The Hartree–Fock weight in triplet BH₂⁻, from energy moments

BH₂⁻ lies in the yz plane, with z pointing from B along the bisector of its two equal bonds. It has B–H = 1.23 Å and ∠HBH = 127°. Ĥ is the Coulomb Hamiltonian of 6 electrons (2 more are frozen) in 6 orbitals: 2a₁² 1b₂² 3a₁¹ 1b₁¹ of Hartree–Fock (ROHF) in aug-cc-pVDZ, and the 2 virtual combinations closest to the STO-3G space. Its rounded integrals define a finite-basis problem, not the continuum one. Energies are in mEh, with totals counted from E(ROHF) = −25.736 Eh. The spin-averaged Fock levels are 2a₁ −412 (52% on H), 1b₂ −259 (58% on H), 3a₁ 120 (96% on B), 1b₁ 147, 4a₁ 815 (56% on B) and 2b₂ 932 (58% on B). Percentages are uncertified weights of orbitals on sets of like atoms and, below, of vectors in excitations i → a of the ROHF determinant (only the largest are listed).

ψ is the lowest of 51 ³B₁ states (in C₂v), with energy E₀. Bound w = |⟨Φ|ψ⟩|², for the ROHF determinant Φ, from its Lanczos coefficients a_k (diagonal) and b_k, which encode its energy moments, and a sharp floor under the second level. Bounds are rounded outwards. Widths are taken from the printed bounds; other table entries, intermediate steps and diagnostics use unrounded values.

As exceptions, (V/D)², the share of the variance and the share of the slack come from the printed numbers.

The second ³B₁ level (92% 2a₁ → 3a₁), rounded down, is β = 370. A verified Cholesky factorization of Ĥ − β plus a rank-one term proves that only ψ lies below it (this step needs the whole matrix, and is not timed below). So w is Φ's whole weight below 370. These are the heaviest excitations in ψ, each with the norm V and mean energy D of its part of ĤΦ, and the first-order weight (V/D)² (all uncertified):
excitation | coupling V | energy D | (V/D)² | weight in ψ
2a₁ 1b₂ → 4a₁ 2b₂ | 113 | 1887 | 0.0036 | 0.0056
1b₂² → 2b₂² | 90 | 1703 | 0.0028 | 0.0029
2a₁² → 4a₁² | 87 | 1696 | 0.0026 | 0.0028
1b₂² → 4a₁² | 73 | 1448 | 0.0025 | 0.0025
2a₁ → 4a₁ | 26 | 798 | 0.0011 | 0.0014

Their V² make up 84% of the variance, b₁² = 202.54². With a₁ = 0, Cantelli's inequality gives w ≥ 370²/(370² + 202.54²) ≈ 0.769. Next, a₂ = 1527.62, so the Ritz values are 763.81 ∓ √(763.81² + 202.54²) = −26.40 and 1554.02. As E₀ is below the first, averaging (Ĥ − 1554.02)² in Φ gives w ≤ (202.54² + 1554.02²)/1580.42² ≈ 0.984 (Gauss). For the other side, the pivots of the Lanczos matrix minus β start from d₁ = −370, with d₂ = 1527.62 − 370 + 202.54²/370 = 1268.5. Closing the chain with a* = β + b₂²/d₂ = 370 + 341.96²/1268.5 = 462.2 makes β an eigenvalue, with the levels −31, 370 and 1650.9 (Gauss–Radau) and the lowest eigenvector (1, −0.1533, 0.1063). No spectrum with these moments has less weight below β (Chebyshev–Markov–Stieltjes), so w ≥ 1/(1 + 0.1533² + 0.1063²) ≈ 0.966.

Repeating this for 7 steps (0.3 ms to find a_k and b_k), the lowest levels also enclose E₀ (Lehmann, Ritz). The last column uses the uncertified w = 0.98018:
k | a_k | b_k | d_k | a* | E₀ ≥ | E₀ ≤ | w ≥ | w ≤ | width/(1 − w)
1 | 0 | 203 | −370 | 259 | −110.9 | 0 | 0.769 | 1 | 12
2 | 1528 | 342 | 1268 | 462 | −31.1 | −26.3 | 0.966 | 0.984 | 0.91
3 | 1952 | 933 | 1490 | 954 | −28.31 | −27.42 | 0.9773 | 0.9815 | 0.21
4 | 2043 | 727 | 1089 | 856 | −27.89 | −27.71 | 0.9795 | 0.9806 | 0.055
5 | 1718 | 593 | 862 | 778 | −27.808 | −27.777 | 0.98003 | 0.98027 | 0.012
6 | 1861 | 720 | 1083 | 849 | −27.7932 | −27.7874 | 0.980153 | 0.980206 | 0.0027
7 | 1756 | 762 | 907 | 1010 | −27.7910 | −27.7896 | 0.980173 | 0.980189 | 0.00081

At k = 3, 69% of the slack is in the lower bound, whose spectrum puts 0.0060 at 370. The true second level has 2.2×10⁻⁵, and the heaviest excited levels have 0.0025 at 1329 (53% 1b₂ 3a₁ → 4a₁ 2b₂), 0.0057 at 1496 (41% 2a₁ 1b₂ → 4a₁ 2b₂) and 0.0026 at 1778 (61% 2a₁ 1b₂ → 4a₁ 2b₂), uncertified. Lowering β to 171 or 52 would leave w ≥ 0.968 or 0.917. Knowing E₀ = −27.79 would give Eckart's w ≥ 370/397.79 ≈ 0.930, and Gordon's w ≤ 1/(1 + (27.79/202.54)²) ≈ 0.982, and then [0.9781, 0.9806] at k = 2, [0.97972, 0.98027] at k = 3 and [0.98008, 0.98020] at k = 4.

Varying ∠HBH, with new orbitals each time:
∠HBH | b₁ | a₂ | b₂ | β | w ≥ (Cantelli) | w at k = 2 | w later | heaviest excitation
90° | 203 | 1520 | 394 | 352 | 0.749 | [0.958, 0.984] | [0.9778, 0.9794] at k = 4 | 0.57% 2a₁ 1b₂ → 2b₂ 4a₁
120° | 202 | 1531 | 339 | 367 | 0.767 | [0.966, 0.984] | [0.9777, 0.9818] at k = 3 | 0.55% 2a₁ 1b₂ → 4a₁ 2b₂
127° | 203 | 1528 | 342 | 370 | 0.769 | [0.966, 0.984] | [0.9773, 0.9815] at k = 3 | 0.56% 2a₁ 1b₂ → 4a₁ 2b₂
140° | 205 | 1518 | 366 | 373 | 0.768 | [0.963, 0.983] | [0.9756, 0.9806] at k = 3 | 0.59% 2a₁ 1b₂ → 4a₁ 2b₂
160° | 210 | 1492 | 425 | 330 | 0.711 | [0.948, 0.982] | [0.9729, 0.9757] at k = 4 | 0.69% 2a₁ 1b₂ → 4a₁ 2b₂